A Schur complement for hard-core bosons on a strip of three triangles

The bonds ⟨ij⟩ are 1–2, 1–3, 2–3, 2–4, 3–4, 3–5, 4–5. N bosons, at most one to a site, have H = Σ [V nᵢnⱼ − t(bᵢ†bⱼ + bⱼ†bᵢ)]. Enclose the lowest eigenvalue E₀ for
  (a) N = 3; t = 1; V = 1
  (b) N = 3; t = 1; V = 4
  (c) N = 3; t = 2 on 2–4 and 1 elsewhere; V = 8 on 1–2, 2–4, 4–5 and 4 elsewhere

Bounds, including intermediate ones, are rounded outwards (lower ones down, upper ones up). Percentages come from the rounded numbers as printed.

(a) No off-diagonal element is positive, so by Perron–Frobenius some ground state is nonnegative and has every symmetry. Up to the site permutation (1 5)(2 4), the amplitudes (with their weights) are ψ₁ on 11100 (2), ψ₂ on 11010 (2), ψ₃ on 11001 (2), ψ₄ on 10110 (2), ψ₅ on 10101 (1), ψ₆ on 01110 (1). The weight w counts the configurations that share an amplitude. H is symmetric for the squared norm Σ wψ², and ⟨H⟩ = Σ wψ(Hψ)/Σ wψ². On the amplitudes, H acts as
  (Hψ)₁ = 3ψ₁ − ψ₂ − ψ₃ − ψ₄
  (Hψ)₂ = −ψ₁ + 2ψ₂ − ψ₃ − ψ₄ − ψ₆
  (Hψ)₃ = −ψ₁ − ψ₂ − ψ₄ − ψ₅
  (Hψ)₄ = −ψ₁ − ψ₂ − ψ₃ + 2ψ₄ − ψ₅ − ψ₆
  (Hψ)₅ = −2ψ₃ − 2ψ₄ + 2ψ₅
  (Hψ)₆ = −2ψ₂ − 2ψ₄ + 3ψ₆

Single out ψ₃, which has the lowest diagonal entry. Call its index a, and write Hₐₖ for the coefficient of ψₖ in (Hψ)ₐ. The block Q of the other amplitudes has no positive off-diagonal element. So for any positive vector u, it exceeds the diagonal matrix of the ratios dₖ = (Qu)ₖ/uₖ by a sum of squares. Eliminating those amplitudes then proves H ≥ E, if E is below every dₖ and Σₖ HₐₖHₖₐ/(dₖ − E) ≤ Hₐₐ − E. With u = (1, …, 1) the ratios are 1, −1, −2, 0, −1, and E = −2.8 passes:
  1/(1 + 2.8) + 1/(−1 + 2.8) + 1/(−2 + 2.8) + 2/(0 + 2.8) ≤ 2.7830 ≤ 2.8.

With u = (5, 7, 9, 10, 6) the ratios are −1/5, −6/7, −10/9, 1/5, −7/3, and E = −2.51 passes:
  1/(−1/5 + 2.51) + 1/(−6/7 + 2.51) + 1/(−10/9 + 2.51) + 2/(1/5 + 2.51) ≤ 2.4908 ≤ 2.51.

For an upper bound, ψ = (5, 7, 12, 9, 9, 6) has Hψ = (−13, −18, −30, −21, −24, −14) and ⟨H⟩ = (−130 − 252 − 720 − 378 − 216 − 84)/(50 + 98 + 288 + 162 + 81 + 36) = −356/143 ≤ −2.4895. Second-order perturbation theory, Hₐₐ − Σₖ HₐₖHₖₐ/(Hₖₖ − Hₐₐ), gives −1/3 − 1/2 − 1/2 − 1 ≈ −2.333, provably too high.

Hence −2.51 ≤ E₀ ≤ −2.4895, a gap of 0.59% of the trial energy's depth below the best unsymmetrized configuration (at 1). Numerically (uncertified) E₀ ≈ −2.4917, so the lower bound has 89% of the slack.

(b) Now
  (Hψ)₁ = 12ψ₁ − ψ₂ − ψ₃ − ψ₄
  (Hψ)₂ = −ψ₁ + 8ψ₂ − ψ₃ − ψ₄ − ψ₆
  (Hψ)₃ = −ψ₁ − ψ₂ + 3ψ₃ − ψ₄ − ψ₅
  (Hψ)₄ = −ψ₁ − ψ₂ − ψ₃ + 8ψ₄ − ψ₅ − ψ₆
  (Hψ)₅ = −2ψ₃ − 2ψ₄ + 8ψ₅
  (Hψ)₆ = −2ψ₂ − 2ψ₄ + 12ψ₆

Single out ψ₃. With u = (1, …, 1) the ratios are 10, 5, 4, 6, 8, and E = 1.68 passes:
  1/(10 − 1.68) + 1/(5 − 1.68) + 1/(4 − 1.68) + 2/(6 − 1.68) ≤ 1.3154 ≤ 3 − 1.68 = 1.32.

With u = (2, 3, 4, 5, 2) the ratios are 17/2, 16/3, 5, 32/5, 5, and E = 1.81 passes:
  1/(17/2 − 1.81) + 1/(16/3 − 1.81) + 1/(5 − 1.81) + 2/(32/5 − 1.81) ≤ 1.1826 ≤ 3 − 1.81 = 1.19.

For an upper bound, ψ = (3, 5, 19, 6, 8, 2) has Hψ = (6, 10, 35, 11, 14, 2) and ⟨H⟩ = (36 + 100 + 1330 + 132 + 112 + 4)/(18 + 50 + 722 + 72 + 64 + 4) = 857/465 ≤ 1.8431. Second-order perturbation theory gives 3 − 1/9 − 1/5 − 1/5 − 2/5 ≈ 2.089, provably too high.

Hence 1.81 ≤ E₀ ≤ 1.8431, a gap of 1.5% of the trial energy's depth below the best unsymmetrized configuration (at 4). Numerically E₀ ≈ 1.8424, so the lower bound has 98% of the slack.

(c) Now
  (Hψ)₁ = 16ψ₁ − ψ₂ − ψ₃ − 2ψ₄
  (Hψ)₂ = −ψ₁ + 16ψ₂ − ψ₃ − ψ₄ − ψ₆
  (Hψ)₃ = −ψ₁ − ψ₂ + 6ψ₃ − ψ₄ − ψ₅
  (Hψ)₄ = −2ψ₁ − ψ₂ − ψ₃ + 8ψ₄ − ψ₅ − ψ₆
  (Hψ)₅ = −2ψ₃ − 2ψ₄ + 8ψ₅
  (Hψ)₆ = −2ψ₂ − 2ψ₄ + 16ψ₆

Single out ψ₃. With u = (3, 2, 8, 10, 2) the ratios are 10, 19/2, 11/2, 32/5, 6, and E = 4.08 passes:
  1/(10 − 4.08) + 1/(19/2 − 4.08) + 1/(11/2 − 4.08) + 2/(32/5 − 4.08) ≤ 1.9198 ≤ 6 − 4.08 = 1.92.

For an upper bound, ψ = (4, 3, 18, 12, 15, 2) has Hψ = (19, 12, 74, 50, 60, 2) and ⟨H⟩ = (152 + 72 + 2664 + 1200 + 900 + 4)/(32 + 18 + 648 + 288 + 225 + 4) = 1664/405 ≤ 4.1087. Second-order perturbation theory gives 6 − 1/10 − 1/10 − 1/2 − 1 = 4.3, provably too high.

Hence 4.08 ≤ E₀ ≤ 4.1087, a gap of 0.74% of the trial energy's depth below the best unsymmetrized configuration (at 8). Numerically E₀ ≈ 4.1045, so the lower bound has 85% of the slack.